Moment hierarchy for the transverse-field Ising antiferromagnet on the J₁–J₂ hyperoctagon lattice, J = (1, 0.5), h = 1.5

Spins 1/2 with Pauli matrices X, Y, Z sit on the infinite J₁–J₂ hyperoctagon lattice. Its 3D cell has four sites (A1 to A4), and A2(0,1,0) is A2 shifted by (0,1,0) cells. Each cell's 18 bonds form two symmetry classes:
class 1, J₁ = 1: A1–A2(0,1,0), A1–A3(0,0,−1), A1–A4, A2–A3(1,0,0), A2–A4, A3–A4 (first neighbours, making a connected net)
class 2, J₂ = 0.5: A1–A2, A1–A2(−1,0,−1), A1–A3, A1–A3(1,1,0), A1–A4(0,1,0), A1–A4(0,0,−1), A2–A3, A2–A3(0,−1,−1), A2–A4(1,0,0), A2–A4(0,−1,0), A3–A4(−1,0,0), A3–A4(0,0,1) (second neighbours, making separate nets)
H = Σ J ZᵢZⱼ − h Σ Xᵢ counts each bond once, with h = 1.5. Bound the ground-state energy per site, e.

Bounds and proved ranges are rounded outwards (lower ends down, upper ends up), and a tiny safety margin can shift even round values. Gaps and percentages come from the printed numbers.

Let z₁, z₂ be the means of ⟨ZZ⟩ over each class and x that of ⟨X⟩ over the sites. Then e = 1.5 z₁ + 1.5 z₂ − 1.5 x. A site's X term anticommutes with its half of its bonds, of norm 3. Their squares add, so e ≥ −√(1.5² + 3²) ≥ −3.3542.

Any state bounds e from above. These repeat a unit along the given cell vectors, perhaps with commuting or disjoint gates on top, so that interval arithmetic can evaluate them on the infinite lattice.
optimized unit | repeated by | e ≤
four unentangled spins | (1,0,0) (0,1,0) (0,0,1) | −1.5625 + 10⁻⁶
four spins with 18 commuting gates exp(−iθSᶻSᶻ), one a bond, in local axes | (1,0,0) (0,1,0) (0,0,1) | −1.7101
one 16-site cluster | (1,2,0) (1,1,2) (1,0,0) | −1.6517
one 16-site cluster joined by four 4-site gates | (1,2,0) (1,1,2) (1,0,0) | −1.7078

The matrix ⟨P†Q⟩ over any list of operators is positive semidefinite in every state. A ground state averaged over symmetries keeps its energy, so entries can be equated under translations and 24 point operations, and many vanish or coincide by spin symmetries and time reversal. Optimizing over the remaining entries, or moments, is a semidefinite program, whose dual certificate is verified in interval arithmetic. The list is centred on A1, with 1 included, and reach is the sum of an operator's sites' distances from the centre, in bonds. For example, with A1, A4, A2, A2(0,1,0) as sites 0 to 3, the matrix's real part includes
P \ Q | Z₀ | Z₁ | Z₂ | Z₃ | iY₀
Z₀ | 1 | z₁ | z₂ | z₁ | x
Z₁ | z₁ | 1 | z₁ | z₂ | 0
Z₂ | z₂ | z₁ | 1 | ⟨Z₂Z₃⟩ | 0
Z₃ | z₁ | z₂ | ⟨Z₂Z₃⟩ | 1 | 0
iY₀ | x | 0 | 0 | 0 | 1

rung | operators added (how many) | moments | e ≥ | relative gap to −1.7101 | uncertified z₁, z₂, x | seconds
1 | X, Y, Z to reach 1 (30); H's own bond strings to reach 1 (9) | 33 | −1.8108 | 5.9% | −0.20, −0.17, 0.84 | <0.1
2 | X, Y, Z to reach 2 (138); H's own bond strings to reach 3 (69) | 399 | −1.7605 | 2.9% | −0.19, −0.13, 0.85 | 0.2
3 | other Pauli strings on bonds to reach 2 (168) | 1224 | −1.7445 | 2.0% | −0.17, −0.12, 0.87 | 2
4 | X, Y, Z to reach 3 (387); H's own bond strings to reach 5 (288) | 3450 | −1.7420 | 1.9% | −0.17, −0.11, 0.88 | 34

Starting from rung 3's −1.7445, each group of operators is either dropped or extended by one shell, and the extensions' gains were used to choose rung 4:
operators | e ≥ if dropped | next reach (how many) | moments | e ≥ if extended
X, Y, Z | −1.7829 | 3 (387) | 2120 | −1.7420
H's own bond strings | −1.7446 | 4 (126) | 1604 | −1.7445
other Pauli strings on bonds | −1.7605 | not run | – | –
Dropping X, Y, Z costs most, 0.0384 or 112% of that rung's gap. Of the extensions that were run, that of X, Y, Z gains most, 0.0025 or 7.3% of that rung's gap.

Rung 4 raises the −3.3542 found by hand to −1.7420, with a separate certificate that isn't printed. So −1.7420 ≤ e ≤ −1.7101, which is 0.1476 to 0.1795 below the unentangled state's −1.5625. Diagonalizing 16 sites with periods (1,1,2) (1,−1,0) (0,1,−1) gives an uncertified −1.7421, which the lower bound rules out for the infinite lattice. Minimizing and maximizing a mean under rung 3 and e ≤ −1.7101 bounds it too.
symmetry-averaged mean | rung 4, uncertified | best trial state | proved range
z₁ | −0.174 | −0.157 | −0.272 to −0.084
z₂ | −0.110 | −0.060 | −0.215 to −0.012
x | 0.877 | 0.923 | 0.743 to 0.955
ZZ on A1–A2(−1,0,0) (2 steps) | 0.074 | not run | −0.087 to 0.260
ZZ on A1–A1(0,1,0) (2 steps) | 0.073 | not run | −0.060 to 0.318
ZZ on A1–A1(1,0,0) (3 steps) | −0.045 | not run | −0.351 to 0.280
ZZ on A1–A4(0,1,1) (3 steps) | −0.031 | not run | not run

At other values of h, rung 3 and a state with commuting gates, its repeating unit and angles chosen afresh for each row, give these bounds, beside the rung's uncertified means:
h | e ≥ | e ≤ | relative gap | z₁ | z₂ | x | ZZ on A1–A2(−1,0,0)
0 | −1.0001 | −0.9999 | 0.020% | −0.33 | −0.33 | 0.00 | 0.30
0.5 | −1.0737 | −1.0640 | 0.91% | −0.30 | −0.30 | 0.32 | 0.29
1 | −1.3393 | −1.2778 | 4.8% | −0.22 | −0.19 | 0.72 | 0.16
2 | −2.1960 | −2.1774 | 0.85% | −0.15 | −0.09 | 0.92 | 0.05
2.5 | −2.6650 | −2.6535 | 0.43% | −0.13 | −0.07 | 0.95 | 0.03
3.5 | −3.6263 | −3.6209 | 0.15% | −0.10 | −0.05 | 0.97 | 0.02